A local energy with a node for a hindered plane rotor

(a) A plane rotor has H = −d²/dθ² + V with V = −(1/2) cos 2θ, on 2π-periodic functions and in units of its rotational constant. E₀ < E₁ < … are its levels among states even in θ. Bound the excited level E₁.
(b) As in (a), with V = −cos 2θ.
(c) As in (a), with V = −2 cos 2θ.

(a) With c = cos θ ∈ [−1, 1], V = 1/2 − c².

Let ξ = P exp(−∫W dθ) have one node in 0 < θ < π. States that vanish at ξ's node form a subspace of codimension one, on which Barta's argument works on each side, so E₁ ≥ inf U with U = Hξ/ξ = V + W′ − W² + (2WP′ − P″)/P. W is chosen to cancel the pole, and primes mean d/dθ.

Take P = c and W = 0. Then
  2WP′ − P″ = c
  V + W′ − W² = 1/2 − c²
  U = 3/2 − c²
  U − 1/2 = 1 − c² ≥ 0
so E₁ ≥ 1/2 = 0.5.

Take P = c and W = (6c/25) sin θ. Then
  2WP′ − P″ = 12c³/25 + 13c/25 = (12c²/25 + 13/25)c
  V + W′ − W² = 36c⁴/625 − 361c²/625 + 13/50
  U = 36c⁴/625 − 61c²/625 + 39/50
  U − 1477/2000 = 36c⁴/625 − 61c²/625 + 83/2000 = (36/625)(c² − 61/72)² + 7/45000 ≥ 0
so E₁ ≥ 1477/2000 = 0.7385.

Upper bound. The eigenvalues of H on any two-dimensional subspace, its Ritz values, lie above E₀ and E₁ in turn. Take φ = 1 and the orthogonal χ = c. Matrix elements are taken as (g, Hh) = ∫(g′h′ + Vgh). Averaging over the normalized measure, ⟨cⁿ⁺²⟩/⟨cⁿ⟩ = (n + 1)/(n + 2) and odd moments vanish, so ⟨c²⟩ = 1/2 and ⟨c⁴⟩ = 3/8. Then
  (φ, Hφ) = ⟨−c² + 1/2⟩ = −1/2 + 1/2 = 0
  (φ, Hχ) = ⟨−c³ + c/2⟩ = 0
  (χ, Hχ) = ⟨−c⁴ − c²/2 + 1⟩ = −3/8 − 1/4 + 1 = 3/8
  ‖χ‖² = ⟨c²⟩ = 1/2
The Ritz values solve E(E − 3/4) = 0, so E₀ ≤ 0 and E₁ ≤ 3/4 = 0.75.

So 0.7385 ≤ E₁ ≤ 0.7500, a gap of 1.5% of the spacing E₁ − E₀ (0.773). Numerically (uncertified) E₁ ≈ 0.74243. On the same scale the lower bounds 0.5000 and 0.7385 miss it by 31% and 0.51%, and the upper by 0.98%.

(b) With c = cos θ ∈ [−1, 1], V = 1 − 2c².

Take P = c and W = (7c/15) sin θ. Then
  2WP′ − P″ = 14c³/15 + c/15 = (14c²/15 + 1/15)c
  V + W′ − W² = 49c⁴/225 − 289c²/225 + 8/15
  U = 49c⁴/225 − 79c²/225 + 3/5
  U − 229/500 = 49c⁴/225 − 79c²/225 + 71/500 = (49/225)(c² − 79/98)² + 53/110250 ≥ 0
so E₁ ≥ 229/500 = 0.458.

Upper bound. Take φ = 1 and the orthogonal χ = c. Averaging over the normalized measure, ⟨cⁿ⁺²⟩/⟨cⁿ⟩ = (n + 1)/(n + 2) and odd moments vanish, so ⟨c²⟩ = 1/2 and ⟨c⁴⟩ = 3/8. Then
  (φ, Hφ) = ⟨−2c² + 1⟩ = −1 + 1 = 0
  (φ, Hχ) = ⟨−2c³ + c⟩ = 0
  (χ, Hχ) = ⟨−2c⁴ + 1⟩ = −3/4 + 1 = 1/4
  ‖χ‖² = ⟨c²⟩ = 1/2
The Ritz values solve E(E − 1/2) = 0, so E₀ ≤ 0 and E₁ ≤ 1/2 = 0.5.

So 0.458 ≤ E₁ ≤ 0.500, a gap of 7.1% of the spacing E₁ − E₀ (0.592). Numerically (uncertified) E₁ ≈ 0.4707. On the same scale the lower bound misses it by 2.1%, and the upper by 4.9%.

(c) With c = cos θ ∈ [−1, 1], V = 2 − 4c².

Take P = c and W = (7c/8) sin θ. Then
  2WP′ − P″ = 7c³/4 − 3c/4 = (7c²/4 − 3/4)c
  V + W′ − W² = 49c⁴/64 − 193c²/64 + 9/8
  U = 49c⁴/64 − 81c²/64 + 3/8
  U + 3/20 = 49c⁴/64 − 81c²/64 + 21/40 = (49/64)(c² − 81/98)² + 123/62720 ≥ 0
so E₁ ≥ −3/20 = −0.15.

Upper bound. Take φ = 1 and the orthogonal χ = c. Averaging over the normalized measure, ⟨cⁿ⁺²⟩/⟨cⁿ⟩ = (n + 1)/(n + 2) and odd moments vanish, so ⟨c²⟩ = 1/2 and ⟨c⁴⟩ = 3/8. Then
  (φ, Hφ) = ⟨−4c² + 2⟩ = −2 + 2 = 0
  (φ, Hχ) = ⟨−4c³ + 2c⟩ = 0
  (χ, Hχ) = ⟨−4c⁴ + c² + 1⟩ = −3/2 + 1/2 + 1 = 0
  ‖χ‖² = ⟨c²⟩ = 1/2
The Ritz values solve EE = 0, so E₀ ≤ 0 and E₁ ≤ 0.

So −0.150 ≤ E₁ ≤ 0.000, a gap of 43% of the spacing E₁ − E₀ (0.345). Numerically (uncertified) E₁ ≈ −0.1102. On the same scale the lower bound misses it by 12%, and the upper by 32%.